# A lower bound from local energies: 7 electrons in 5 orbitals of Sc(CH₃)₃⁻ with its Sc–C2, Sc–C6 and Sc–C10 bonds stretched to 4.65 Å

Sc(CH₃)₃⁻, trigonal planar at the metal, with its Sc–C2, Sc–C6 and Sc–C10 bonds stretched from 2.23 to 4.65 Å. We keep 7 electrons in 5 atom-centred combinations of ROHF/def2-SVP orbitals of the doublet, and freeze the other 42. They are 1 = s(Sc), 2 = sp(C2→Sc), 3 = sp(C6→Sc), 4 = sp(C10→Sc), 5 = d(Sc). Only the Coulomb integrals (pp|qq) are kept, and the mean field of the others is included in h. Off-diagonal elements of h that are smaller than 30 millihartree are dropped.

H = Σ h_pq E_pq + ½ Σ (pq|rs) (E_pq E_rs − δ_qr E_ps), where E_pq = a†_p↑ a_q↑ + a†_p↓ a_q↓. It is defined by these rounded integrals, in units of 10 millihartree, with h_pq = h_qp and (pq|rs) = (qp|rs) = (rs|pq). Any others are zero.
h11 = −111, h22 = −106, h33 = −106, h44 = −106, h55 = −128, h12 = −4, h13 = −4, h14 = −4
(11|11) = 22, (11|22) = 13, (11|33) = 13, (11|44) = 13, (11|55) = 28, (22|22) = 52, (22|33) = 8, (22|44) = 8, (22|55) = 13, (33|33) = 52, (33|44) = 8, (33|55) = 13, (44|44) = 52, (44|55) = 13, (55|55) = 61

Proved bounds are rounded outwards, and the gaps between them come from the printed numbers. Means, estimates and other approximate numbers below are rounded one at a time, so a list of them can miss its exact total in the last digit, and one that shows as zero may just be small. The bounds and gains that are used to compare choices come from unrounded coefficients, so a proof with rounded ones can differ from them. Choices that are combined are tuned again together, so their gains do not simply add.

The aim is to bound the lowest energy E with four up and three down electrons from below, using only a guess at the sizes of the ground state's amplitudes.

## A trial state

For an upper bound use a Gutzwiller state ψ. Start from the determinant with these molecular orbitals, given as unnormalized combinations of orbitals 1 to 5:
two electrons in each of (1, 5, 0, 0, 0), (1, 0, 5, 0, 0) and (1, 0, 0, 5, 0)
one up electron in (0, 0, 0, 0, 1)
Expand it in occupations of the original orbitals, and multiply each term by g_p for every doubly occupied p, with g = (1, 0.2, 0.2, 0.2, 1).
Let z1 be the number of electrons in orbital 1 minus one, m1 its up electrons minus its down electrons, and so on. Summing exactly over the determinants of ψ gives, after rounding,
⟨z⟩ ≈ (0.39, 0.54, 0.54, 0.54, 0.00)
⟨z²⟩ ≈ (0.54, 0.54, 0.54, 0.54, 0.00)
The off-diagonal elements of h contribute −11.707 to its energy and the rest of H −444.243, both rounded up, so E ≤ −455.95.

## One square for each pair of determinants

Choose any positive number u_I for each determinant I. If H connects I and J by the element t, take the vector v = u_J |I⟩ ± u_I |J⟩, with the sign of t. The nonnegative operator |t| v v†/(u_I u_J) has that same element, and has |t| u_J/u_I and |t| u_I/u_J on its diagonal. Subtracting one of these for every such pair leaves a diagonal operator, with the values
e_I = H_II − Σ_J |H_IJ| u_J/u_I, summed over J ≠ I.
So E is at least the lowest of these local energies, which is Barta's inequality. The off-diagonal elements of H are the h_pq, for an electron that moves between p and q. Measure the local energies from −448, the lowest H_II, and write a determinant by what each orbital holds.

Taking every u = 1 gives Gershgorin's bound.

The lowest local energies are those of these determinants, and of any with the same sum:
|22↑↑↓⟩: 0 − 2·4 = −8
|↑22↓↑⟩: 5 − 4·4 = −11
|0222↑⟩: 14 − 6·4 = −10
So E ≥ −448 − 11 = −459. The mean local energy, weighted by u², is about 12.72.
That mean is the energy of u itself when the signs are ignored, so no choice of u can give a bound above it.

## Improving the guess

Raising u for a determinant raises its own local energy and lowers its neighbours'. So u should grow where the local energy is lowest. Take u to be a product of factors g^f, like a Jastrow factor, where each f is a simple function of the occupations. These are the families to try:
- each orbital's charge: z1, z2, z3, z4, z5
- Gutzwiller factors: z1², z2², z3², z4², z5²
- each orbital's spin: m1, m2, m3, m4, m5
- spins across the strong hops: m1 m2, m1 m3, m1 m4
- charges across the strong hops: z1 z2, z1 z3, z1 z4
- both ends of a strong hop charged: z1² z2², z1² z3², z1² z4²
- other pairs of charges: z1 z5, z2 z3, z2 z5, z3 z5, z4 z5
A family is promising if it accounts for much of the variation in the local energy. So each round shows the share of its variance, weighted by u², that a least-squares fit gains from the family. But the bound depends only on the lowest local energies, so a family helps only if it tells those determinants from their neighbours. The last column is the lowest local energy with that family added, when all the g are tuned to make it highest (computed, not proved). We take the best by that column, for up to four rounds. After each choice we tune the g with a preference for values near 1, round them, and then adjust them in steps of 0.01 to raise the bound. That preference, as well as the rounding, can leave the bound below the value in the table.

## Round 1

| family | share of the variance | lowest local energy |
| --- | --- | --- |
| each orbital's charge | 35% | −9.7 |
| Gutzwiller factors | 59% | −9.7 |
| each orbital's spin | 3% | −11.0 |
| spins across the strong hops | 5% | −10.6 |
| charges across the strong hops | 0% | −11.0 |
| both ends of a strong hop charged | 12% | −10.7 |
| other pairs of charges | 31% | −11.0 |

Take Gutzwiller factors. Tuning, rounding and adjusting the g gives
u = 0.91^(z1²) · 1.11^(z2²) · 1.11^(z3²) · 1.11^(z4²)

The lowest local energies are those of these determinants, and of any with the same sum, where the ratios are shown rounded:
|22↑↑↓⟩: 0 − 8·1.22 ≈ −9.76
|↑22↓↑⟩: 5 − 8·1.01 − 8·0.82 ≈ −9.64
|0222↑⟩: 14 − 24·0.990001 ≈ −9.76
So E ≥ −448 − 9.77 = −457.77. The mean local energy, weighted by u², is about 14.17.

## Round 2

| family | share of the variance | lowest local energy |
| --- | --- | --- |
| each orbital's charge | 38% | −8.0 |
| each orbital's spin | 1% | −9.7 |
| spins across the strong hops | 1% | −9.7 |
| charges across the strong hops | 4% | −8.0 |
| both ends of a strong hop charged | 1% | −9.7 |
| other pairs of charges | 29% | −9.4 |

Take each orbital's charge. Tuning, rounding and adjusting the g gives
u = 1.03^(z1²) · 0.53^(z2²) · 0.53^(z3²) · 0.53^(z4²) · 0.6^(z1) · 1.19^(z2) · 1.19^(z3) · 1.19^(z4)

The lowest local energies are those of these determinants, and of any with the same sum, where the ratios are shown rounded:
|22↑↑↓⟩: 0 − 8·1.02 ≈ −8.16
|↑22↓↑⟩: 5 − 8·0.980 − 4·1.083 − 4·0.275 ≈ −8.27
|0222↑⟩: 14 − 24·0.9236 ≈ −8.17
So E ≥ −448 − 8.28 = −456.28. The mean local energy, weighted by u², is about 5.78.

## Round 3

| family | share of the variance | lowest local energy |
| --- | --- | --- |
| each orbital's spin | 3% | −8.0 |
| spins across the strong hops | 4% | −8.0 |
| charges across the strong hops | 2% | −8.0 |
| both ends of a strong hop charged | 1% | −8.0 |
| other pairs of charges | 2% | −8.0 |

None of these beats the previous table's best by more than 2 millihartree, so stop.

## Where the slack is

The bound is about 0.33 below the upper bound. In ψ the squares account for 0.05 of that, and local energies above the lowest for 0.28. A perfect u would give about −455.99 (computed, not proved), which is the lowest energy if every off-diagonal element of H is made negative. That is E itself, to these digits, so the fermions' signs cost nothing here.

## Result

So −456.28 ≤ E ≤ −455.95 is proved for this Hamiltonian. The window is 0.33 wide (about 3.3 millihartree). Diagonalizing in floating point gives E ≈ −455.99, which isn't part of the proof.

# The same method for 5 electrons in 4 orbitals of the radical [CH]1OS1

The radical CHOS (SMILES [CH]1OS1). Bond lengths in Å: C–S 1.69. We keep 5 electrons in 4 atom-centred combinations of ROHF/6-31G* orbitals of the doublet, and freeze the other 26. They are 1 = sp(C→S), 2 = sp(S→C), 3 = p(O), 4 = sp(C). Only the Coulomb integrals (pp|qq) and the larger exchange integrals (pq|pq) are kept, and the mean field of the others is included in h. Off-diagonal elements of h that are smaller than 30 millihartree are dropped.

H = Σ h_pq E_pq + ½ Σ (pq|rs) (E_pq E_rs − δ_qr E_ps), where E_pq = a†_p↑ a_q↑ + a†_p↓ a_q↓. It is defined by these rounded integrals, in units of 10 millihartree, with h_pq = h_qp and (pq|rs) = (qp|rs) = (rs|pq). Any others are zero.
h11 = −220, h22 = −181, h33 = −226, h44 = −194, h12 = −32, h14 = −6, h34 = −9
(11|11) = 76, (11|22) = 41, (11|33) = 34, (11|44) = 54, (22|22) = 58, (22|33) = 29, (22|44) = 30, (33|33) = 78, (33|44) = 32, (44|44) = 60
(14|14) = 4

The aim is to bound the lowest energy E with three up and two down electrons from below, using only a guess at the sizes of the ground state's amplitudes.

## A trial state

For an upper bound use a Gutzwiller state ψ. Start from the determinant with these molecular orbitals, given as unnormalized combinations of orbitals 1 to 4:
two electrons in each of (8, 10, 0, 1) and (0, 0, 4, 1)
one up electron in (1, −3, −5, 20)
Expand it in occupations of the original orbitals, and multiply each term by g_p for every doubly occupied p, with g = (0.95, 0.7, 0.95, 1).
Summing exactly over the determinants of ψ gives, after rounding,
⟨z⟩ ≈ (−0.06, 0.07, 0.93, 0.06)
⟨z²⟩ ≈ (0.41, 0.40, 0.93, 0.08)
The off-diagonal elements of h contribute −68.03 to its energy and the rest of H −643.30, both rounded up, so E ≤ −711.33.

## One square for each pair of determinants

The off-diagonal elements of H are the h_pq, for an electron that moves between p and q, and the exchange integrals (pq|pq), for two opposite spins that change places or a pair that moves. Measure the local energies from −658, the lowest H_II, and write a determinant by what each orbital holds.

Taking every u = 1 gives Gershgorin's bound.

The lowest local energies are those of these determinants, and of any with the same sum:
|↑↓2↑⟩: 0 − 2·32 − 9 = −73
|↓↑2↑⟩: 4 − 2·32 − 2·6 − 9 − 4 = −85
|022↑⟩: 26 − 2·32 − 9 − 6 = −53
So E ≥ −658 − 85 = −743. The mean local energy, weighted by u², is about −13.42.

## Improving the guess

Take u to be a product of factors g^f, like a Jastrow factor, where each f is a simple function of the occupations. These are the families to try:
- each orbital's charge: z1, z2, z3, z4
- Gutzwiller factors: z1², z2², z3², z4²
- each orbital's spin: m1, m2, m3, m4
- spins across the strong hops: m1 m2
- charges across the strong hops: z1 z2
- both ends of a strong hop charged: z1² z2²
- other pairs of charges: z1 z3, z1 z4, z2 z4, z3 z4
- other coupled spins: m1 m4, m3 m4
The last column is the lowest local energy with that family added, when all the g are tuned to make it highest (computed, not proved).

## Round 1

| family | share of the variance | lowest local energy |
| --- | --- | --- |
| each orbital's charge | 63% | −77.9 |
| Gutzwiller factors | 14% | −68.1 |
| each orbital's spin | 2% | −70.4 |
| spins across the strong hops | 16% | −68.6 |
| charges across the strong hops | 22% | −71.6 |
| both ends of a strong hop charged | 3% | −71.6 |
| other pairs of charges | 32% | −78.0 |
| other coupled spins | 1% | −78.8 |

Take Gutzwiller factors. Tuning, rounding and adjusting the g gives
u = 0.89^(z1²) · 0.9^(z2²) · 1.12^(z3²) · 0.9^(z4²)

The lowest local energies are those of these determinants, and of any with the same sum, where the ratios are shown rounded:
|↓↑2↑⟩: 4 − 76·0.8010 − 9·0.8036 − 4·1.0000 ≈ −68.11
|022↑⟩: 26 − 64·1.2484 − 9·0.8036 − 6·1.0112 ≈ −67.20
|02↑2⟩: 42 − 76·1.2484 − 9·1.2444 − 4·1.0000 ≈ −68.08
So E ≥ −658 − 68.11 = −726.11. The mean local energy, weighted by u², is about −16.20.

## Round 2

| family | share of the variance | lowest local energy |
| --- | --- | --- |
| each orbital's charge | 70% | −64.6 |
| each orbital's spin | 4% | −63.0 |
| spins across the strong hops | 9% | −61.8 |
| charges across the strong hops | 40% | −62.3 |
| both ends of a strong hop charged | 3% | −61.4 |
| other pairs of charges | 32% | −58.7 |
| other coupled spins | 0% | −64.9 |

Take other pairs of charges. Tuning, rounding and adjusting the g gives
u = 0.91^(z1²) · 0.87^(z2²) · 1.46^(z3²) · 0.53^(z4²) · 0.96^(z1 z3) · 1.23^(z1 z4) · 1.63^(z2 z4) · 0.76^(z3 z4)

The lowest local energies are those of these determinants, and of any with the same sum, where the ratios are shown rounded:
|↓↑2↑⟩: 4 − 32·0.8247 − 32·0.7600 − 4·1.0000 − 9·0.3630 − 6·0.4953 − 6·0.3104 ≈ −58.81
|↑220⟩: 26 − 32·1.3307 − 18·1.6009 − 6·2.2156 ≈ −58.69
|02↑2⟩: 42 − 64·0.9531 − 9·2.1653 − 12·1.5646 − 4·0.3764 ≈ −58.77
So E ≥ −658 − 58.82 = −716.82. The mean local energy, weighted by u², is about −8.08.

## Round 3

| family | share of the variance | lowest local energy |
| --- | --- | --- |
| each orbital's charge | 36% | −57.9 |
| each orbital's spin | 3% | −55.7 |
| spins across the strong hops | 6% | −54.9 |
| charges across the strong hops | 36% | −57.9 |
| both ends of a strong hop charged | 2% | −56.9 |
| other coupled spins | 1% | −57.3 |

Take spins across the strong hops. Tuning, rounding and adjusting the g gives
u = 1.58^(z1²) · 1.4^(z2²) · 2.2^(z3²) · 0.67^(z4²) · 0.97^(z1 z3) · 1.36^(z1 z4) · 1.71^(z2 z4) · 0.81^(z3 z4) · 0.37^(m1 m2)

The lowest local energies are those of these determinants, and of any with the same sum, where the ratios are shown rounded:
|↑↓2↑⟩: 0 − 32·0.8438 − 32·0.7939 − 9·0.3045 ≈ −55.15
|↓↑2↑⟩: 4 − 32·0.8438 − 32·0.7939 − 9·0.3045 − 6·0.3449 − 6·0.2405 − 4·0.1369 ≈ −55.21
|↑220⟩: 26 − 32·1.3764 − 6·3.3674 − 18·0.9397 ≈ −55.16
So E ≥ −658 − 55.21 = −713.21. The mean local energy, weighted by u², is about −10.05.

## Round 4

| family | share of the variance | lowest local energy |
| --- | --- | --- |
| each orbital's charge | 40% | −54.6 |
| each orbital's spin | 0% | −54.7 |
| charges across the strong hops | 40% | −54.6 |
| both ends of a strong hop charged | 0% | −54.7 |
| other coupled spins | 0% | −54.8 |

Take each orbital's charge. Tuning, rounding and adjusting the g gives
u = 1.57^(z1²) · 1.24^(z2²) · 1.5^(z3²) · 0.64^(z4²) · 1.11^(z1 z3) · 1.53^(z1 z4) · 1.66^(z2 z4) · 0.68^(z3 z4) · 0.42^(m1 m2) · 0.7^(z1) · 0.8^(z2) · 1.64^(z3) · 1.1^(z4)

The lowest local energies are those of these determinants, and of any with the same sum, where the ratios are shown rounded:
|↑↓2↑⟩: 0 − 32·0.842 − 32·0.794 − 9·0.286 ≈ −54.93
|↓↑2↑⟩: 4 − 32·0.842 − 32·0.794 − 9·0.286 − 6·0.287 − 6·0.266 − 4·0.176 ≈ −54.95
|20↑2⟩: 80 − 64·1.5165 − 9·4.2083 ≈ −54.93
So E ≥ −658 − 54.95 = −712.95. The mean local energy, weighted by u², is about −47.46.

## Where the slack is

The bound is about 1.62 below the upper bound. In ψ the squares account for 1.13 of that, and local energies above the lowest for 0.48. Rounding accounts for the remaining 0.01. A perfect u would make all the local energies equal, and give about −711.81 (computed, not proved), which is the lowest energy if every off-diagonal element of H is made negative. The rest of the way to E is the price of ignoring the signs, which can't all be favourable around every loop of moves.

## Result

So −712.95 ≤ E ≤ −711.33 is proved for this Hamiltonian. The window is 1.62 wide (about 16 millihartree). Diagonalizing in floating point gives E ≈ −711.58, which isn't part of the proof.

# The same method for one C–H σ bond and one C–S σ bond of [HS···CH₃···SH]⁻ with C 1.91 Å from S5 and 3.01 Å from S7

The reacting complex [HS···CH₃···SH]⁻, with C 1.91 Å from S5 and 3.01 Å from S7, in a straight line. Bond lengths in Å: C–H3 1.08. We keep 4 electrons in 4 atom-centred combinations of RHF/cc-pVDZ orbitals, and freeze the other 40. They are 1 = sp(C→H3), 2 = s(H3), 3 = sp(C→S5), 4 = sp(S5→C). Only the Coulomb integrals (pp|qq) and the larger exchange integrals (pq|pq) are kept, and the mean field of the others is included in h. Off-diagonal elements of h that are smaller than 30 millihartree are dropped.

H = Σ h_pq E_pq + ½ Σ (pq|rs) (E_pq E_rs − δ_qr E_ps), where E_pq = a†_p↑ a_q↑ + a†_p↓ a_q↓. It is defined by these rounded integrals, in units of 10 millihartree, with h_pq = h_qp and (pq|rs) = (qp|rs) = (rs|pq). Any others are zero.
h11 = −171, h22 = −129, h33 = −167, h44 = −131, h12 = −40, h13 = −6, h14 = −6, h24 = −4, h34 = −27
(11|11) = 80, (11|22) = 50, (11|33) = 63, (11|44) = 31, (22|22) = 81, (22|33) = 37, (22|44) = 24, (33|33) = 71, (33|44) = 38, (44|44) = 58
(13|13) = 6

The aim is to bound the lowest energy E with two up and two down electrons from below, using only a guess at the sizes of the ground state's amplitudes.

## A trial state

For an upper bound use a Gutzwiller state ψ. Start from the determinant with these molecular orbitals, given as unnormalized combinations of orbitals 1 to 4:
two electrons in each of (19, 20, 0, 1) and (0, −1, 16, 20)
Expand it in occupations of the original orbitals, and multiply each term by g_p for every doubly occupied p, with g = (1, 0.7, 0.8, 0.75).
Summing exactly over the determinants of ψ gives, after rounding,
⟨z⟩ ≈ (0.10, −0.10, −0.14, 0.14)
⟨z²⟩ ≈ (0.42, 0.42, 0.39, 0.39)
The off-diagonal elements of h contribute −130.4755 to its energy and the rest of H −338.1048, both rounded up, so E ≤ −468.58.

## One square for each pair of determinants

The off-diagonal elements of H are the h_pq, for an electron that moves between p and q, and the exchange integrals (pq|pq), for two opposite spins that change places or a pair that moves. Measure the local energies from −361, the lowest H_II, and write a determinant by what each orbital holds.

Taking every u = 1 gives Gershgorin's bound.

The lowest local energies are those of these determinants, and of any with the same sum:
|↑↓↑↓⟩: 0 − 2·40 − 2·27 − 2·6 = −146
|↑↓↓↑⟩: 6 − 2·40 − 2·27 − 3·6 − 2·4 = −154
|2002⟩: 19 − 2·40 − 2·27 − 3·6 − 2·4 = −141
So E ≥ −361 − 154 = −515. The mean local energy, weighted by u², is about −77.33.

## Improving the guess

Take u to be a product of factors g^f, like a Jastrow factor, where each f is a simple function of the occupations. These are the families to try:
- each orbital's charge: z1, z2, z3, z4
- Gutzwiller factors: z1², z2², z3², z4²
- spins across the strong hops: m1 m2, m3 m4
- charges across the strong hops: z1 z2, z3 z4
- both ends of a strong hop charged: z1² z2², z3² z4²
- other pairs of charges: z1 z3, z1 z4, z2 z3, z2 z4
- other coupled spins: m1 m3, m1 m4, m2 m4
The last column is the lowest local energy with that family added, when all the g are tuned to make it highest (computed, not proved).

## Round 1

| family | share of the variance | lowest local energy |
| --- | --- | --- |
| each orbital's charge | 13% | −154.0 |
| Gutzwiller factors | 15% | −147.6 |
| spins across the strong hops | 45% | −146.3 |
| charges across the strong hops | 34% | −148.8 |
| both ends of a strong hop charged | 0% | −148.4 |
| other pairs of charges | 64% | −145.1 |
| other coupled spins | 16% | −144.2 |

Take other coupled spins. Tuning, rounding and adjusting the g gives
u = 1.24^(m1 m3) · 2.18^(m1 m4) · 1.78^(m2 m4)

The lowest local energies are those of these determinants, and of any with the same sum, where the ratios are shown rounded:
|↑↓↑↓⟩: 0 − 146·0.9877 ≈ −144.20
|↑↓↓↑⟩: 6 − 134·1.01248 − 12·0.56881 − 8·0.81651 − 6·0.21042 ≈ −144.29
|↑↑↓↓⟩: 6 − 12·4.8117 − 12·2.7032 − 8·3.8804 − 6·4.7524 ≈ −143.74
So E ≥ −361 − 144.3 = −505.3. The mean local energy, weighted by u², is about −81.01.

## Round 2

| family | share of the variance | lowest local energy |
| --- | --- | --- |
| each orbital's charge | 10% | −144.2 |
| Gutzwiller factors | 49% | −136.9 |
| spins across the strong hops | 48% | −139.4 |
| charges across the strong hops | 31% | −140.3 |
| both ends of a strong hop charged | 5% | −140.1 |
| other pairs of charges | 78% | −135.8 |

Take other pairs of charges. Tuning, rounding and adjusting the g gives
u = 1.7^(m1 m3) · 3.07^(m1 m4) · 1.82^(m2 m4) · 1.91^(z1 z3) · 4.2^(z1 z4) · 0.74^(z2 z3) · 1.79^(z2 z4)

The lowest local energies are those of these determinants, and of any with the same sum, where the ratios are shown rounded:
|↑↓↓↑⟩: 6 − 134·1.0078 − 12·0.2899 − 8·0.3312 − 6·0.1061 ≈ −135.81
|2002⟩: 19 − 134·1.1000 − 12·0.3615 − 8·0.3164 − 6·0.1035 ≈ −135.89
|0↑↓2⟩: 22 − 40·1.3802 − 10·4.2000 − 27·1.2082 − 6·4.2328 − 6·0.4422 ≈ −135.88
So E ≥ −361 − 135.9 = −496.9. The mean local energy, weighted by u², is about −103.53.

## Round 3

| family | share of the variance | lowest local energy |
| --- | --- | --- |
| each orbital's charge | 17% | −135.5 |
| Gutzwiller factors | 34% | −121.8 |
| spins across the strong hops | 34% | −121.8 |
| charges across the strong hops | 34% | −121.8 |
| both ends of a strong hop charged | 32% | −122.8 |

Take Gutzwiller factors. Tuning, rounding and adjusting the g gives
u = 1.69^(m1 m3) · 2.83^(m1 m4) · 1.69^(m2 m4) · 1.66^(z1 z3) · 2.13^(z1 z4) · 1.47^(z2 z3) · 1.66^(z2 z4) · 0.79^(z1²) · 1.14^(z2²) · 1.12^(z3²) · 0.79^(z4²)

The lowest local energies are those of these determinants, and of any with the same sum, where the ratios are shown rounded:
|↑↓↑↓⟩: 0 − 80·0.8924 − 54·0.8767 − 12·0.2903 ≈ −122.22
|↑↓↓↑⟩: 6 − 80·0.90891 − 54·0.89296 − 12·0.31830 − 8·0.32398 − 6·0.12486 ≈ −122.09
|↑↓02⟩: 17 − 40·1.0233 − 40·0.7926 − 27·1.1406 − 27·1.1199 − 6·0.3565 − 6·0.3312 − 4·0.3469 ≈ −122.18
So E ≥ −361 − 122.22 = −483.22. The mean local energy, weighted by u², is about −107.69.

## Round 4

| family | share of the variance | lowest local energy |
| --- | --- | --- |
| each orbital's charge | 52% | −113.5 |
| spins across the strong hops | 0% | −121.8 |
| charges across the strong hops | 0% | −121.8 |
| both ends of a strong hop charged | 2% | −120.4 |

Take each orbital's charge. Tuning, rounding and adjusting the g gives
u = 1.71^(m1 m3) · 2.77^(m1 m4) · 1.64^(m2 m4) · 1.68^(z1 z3) · 2.11^(z1 z4) · 1.56^(z2 z3) · 1.76^(z2 z4) · 0.8^(z1²) · 1.04^(z2²) · 1.06^(z3²) · 0.76^(z4²) · 0.96^(z1) · 0.83^(z2) · 1.02^(z3) · 1.23^(z4)

The lowest local energies are those of these determinants, and of any with the same sum, where the ratios are shown rounded:
|↑↑↓↓⟩: 6 − 6·7.673 − 6·2.868 − 6·2.540 − 6·2.250 − 4·3.023 − 6·1.747 − 4·1.377 ≈ −114.07
|↑↓↓↑⟩: 6 − 40·0.9743 − 40·0.7283 − 27·0.9835 − 27·0.6764 − 6·0.3311 − 6·0.2933 − 4·0.3940 − 6·0.1303 − 4·0.1794 ≈ −113.74
|02↑↓⟩: 46 − 40·1.40744 − 40·1.37312 − 27·0.87265 − 27·0.74370 − 4·0.51325 − 6·0.28859 − 6·0.24637 ≈ −114.13
So E ≥ −361 − 114.13 = −475.13. The mean local energy, weighted by u², is about −110.55.

## Where the slack is

The bound is about 6.55 below the upper bound. In ψ the squares account for 5.53 of that, and local energies above the lowest for 1.01. Rounding accounts for the remaining 0.01. A perfect u would make all the local energies equal, and give about −472.36 (computed, not proved), which is the lowest energy if every off-diagonal element of H is made negative. The rest of the way to E is the price of ignoring the signs, which can't all be favourable around every loop of moves.

## Result

So −475.13 ≤ E ≤ −468.58 is proved for this Hamiltonian. The window is 6.55 wide (about 66 millihartree). Diagonalizing in floating point gives E ≈ −468.97, which isn't part of the proof.